The lowest energy per electron in the pair-hopping model on the diamond lattice

Spin-½ electrons move on an infinite three-dimensional lattice with sites A and B in each cell. Each cell's bonds, with the far end's cell offset in brackets, are A–B, B–A(1,0,0), B–A(0,1,0), B–A(0,0,1). Each site has four bonds.

  H = Σ_bonds [−t T_ij − W P_ij] + Σ_sites U d_i,

with T_ij = Σ_σ (c†_iσ c_jσ + h.c.), n_i = n_i↑ + n_i↓, d_i = n_i↑ n_i↓ and P_ij = c†_i↑ c†_i↓ c_j↓ c_j↑ + h.c. Here t = 1, W = 0.5 and U = −2. What is the least x = x_c for which H + xN ≥ 0 at every electron number N? Then −x_c is the infimum of the energy per electron.

Bounds are rounded outwards (lower ones down, upper ones up), and Lanczos's values of Δ up. Percentages come from the printed bounds.

A lower bound on x_c. A pair of energy Δ shows that x_c ≥ −Δ/2. At wave vector k the one-electron levels solve ε² − 4 − 2 cos k₁ − 2 cos k₂ − 2 cos k₃ − 2 cos(k₁ − k₃) − 2 cos(k₁ − k₂) − 2 cos(k₂ − k₃) = 0. Apply c†_A↑ c†_A↓ + c†_B↑ c†_B↓, summed over the cells R with phase exp(ik·R) at k = (0, 0, 0), to the empty lattice. Lanczos's recursion from this state has the diagonal elements −4, 0, 0, 0, 0 and squared couplings 16, 12, 20, 13.6. Two vectors give Δ = −2 − √(4 + 16) ≤ −6.4721, and further ones −7.0158, −7.3558 and −7.5232.
A larger basis has every configuration, up to translation, that H reaches in a few steps from a pair within one site. With 82 of them, the lowest Δ is about −7.356 at k = (0, 0, 0), −6.874 at (0, 0, π/2), −6.118 at (0, 0, π), −6.687 at (0, π/2, π/2), −4.951 at (0, π, π), −6.559 at (2π/3, 2π/3, 2π/3) and −4.923 at (π, π/2, −π/2). At k = (0, 0, 0) the proved bounds are:
steps | configurations | x_c is at least
1 | 10 | 3.2360
2 | 34 | 3.5079
3 | 82 | 3.6779
4 | 166 | 3.7634
6 | 478 | 3.8603
7 | 726 | 3.8884
One electron at k = (0, 0, 0) has energy at most −4.0000, so x_c ≥ 4, which is better.

An upper bound. Spread the terms of one cell of H + xN over equivalent places in a cluster operator h. The whole is then a positive sum of symmetric copies of h, so if the empty state is lowest in each, it is an exact ground state. The table has the least x for which this was proved, with each type of term's total shared equally and with the shares optimized. All sites are equivalent. Sites are named by position, so B100 is site B of cell (1,0,0).
row | sites | bonds | equal weights | optimized | excess over 4 | seconds
(a) | A000 B000 | 1 | 5.124 | 5.124 | 28% | <0.1
(b) | A000 B000 A001 | 2 | 5.167 | 4.829 | 21% | <0.1
(c) | A000 B000 A001 A010 | 3 | 5.471 | 4.667 | 17% | <0.1
(d) | A000 B000 A001 A010 A100 | 4 | 5.815 | 4.562 | 14% | <0.1
(e) | B000 A001 B001 A010 B010 A011 | 6 | 4.557 | 4.557 | 14% | 0.1
(f) | A000 B000 A001 B001 A010 A100 | 5 | 5.739 | 4.499 | 12% | 0.2
(g) | A001 B001 B010 A011 B100 A101 A110 | 7 | 4.757 | 4.486 | 12% | 0.6
(h) | A001 B001 A002 B010 A011 B011 A101 | 6 | 5.787 | 4.453 | 11% | 0.7
(i) | B000 A001 B001 A010 B010 B100 A101 A110 | 8 | 4.507 | 4.507 | 13% | 2
(j) | A011 B011 A012 A021 B101 B110 A111 B111 | 7 | 5.946 | 4.411 | 10% | 3

Row (a), with sites numbered from 1 as listed, has bonds 12. At x = 5.13, take
  h = −4 T_12 − 2 P_12 − 4(d_1 + d_2)/2 + 10.26(n_1 + n_2)/2.
With 1, 2, … electrons the lowest levels are all positive: about 1.13, 0.01, 9.39, 16.52. So x_c ≤ 5.13. The table's 5.124 has a separate certificate, not shown, with less rounded coefficients.

Row (b) has bonds 12 23. At x = 4.83, take
  h = −4(T_12 + T_23)/2 − 2(P_12 + P_23)/2 − 0.343(d_1 + d_3)/2 − 3.657 d_2 + 4.002(n_1 + n_3)/2 + 5.658 n_2.
The levels are all positive: about 0.46, 0.002, 2.00, 3.79, 10.58, 15.32. So x_c ≤ 4.83. The table's 4.829 has a separate certificate.

Row (d) has bonds 12 23 24 25. At x = 4.57, take
  h = −4(T_12 + T_23 + T_24 + T_25)/4 − 2(P_12 + P_23 + P_24 + P_25)/4 − 0.877(d_1 + d_3 + d_4 + d_5)/4 − 3.123 d_2 + 4.014(n_1 + n_3 + n_4 + n_5)/4 + 5.126 n_2.
The levels are all positive: about 0.19, 0.007, 0.98, 1.68, 2.69, 3.42, 4.48, 5.24, 10.80, 14.28. So x_c ≤ 4.57. The table's 4.562 has a separate certificate.

Row (f) has bonds 12 23 25 26 34. At x = 4.5, take
  h = −2.656(T_12 + T_25 + T_26)/3 − 1.14 T_23 − 0.204 T_34 − 1.607(P_12 + P_25 + P_26)/3 − 0.558 P_23 + 0.165 P_34 − 0.533(d_1 + d_5 + d_6)/3 − 2.575 d_2 − 0.896 d_3 + 0.004 d_4 + 2.721(n_1 + n_5 + n_6)/3 + 4.738 n_2 + 1.494 n_3 + 0.047 n_4.
The levels are all positive: about 0.0001, 0.001, 0.05, 0.09, 0.98, 1.64, 2.58, 3.29, 4.50, 5.21, 10.53, 14.00. So x_c ≤ 4.5. The table's 4.499 has a separate certificate.

Row (j) is best, and equal weights reach only 4.507. Result: 4 ≤ x_c ≤ 4.411. So no larger complex can lie more than 0.411 per electron below the best of the trial states. The upper bound comes from row (j), by a separate certificate that is not shown.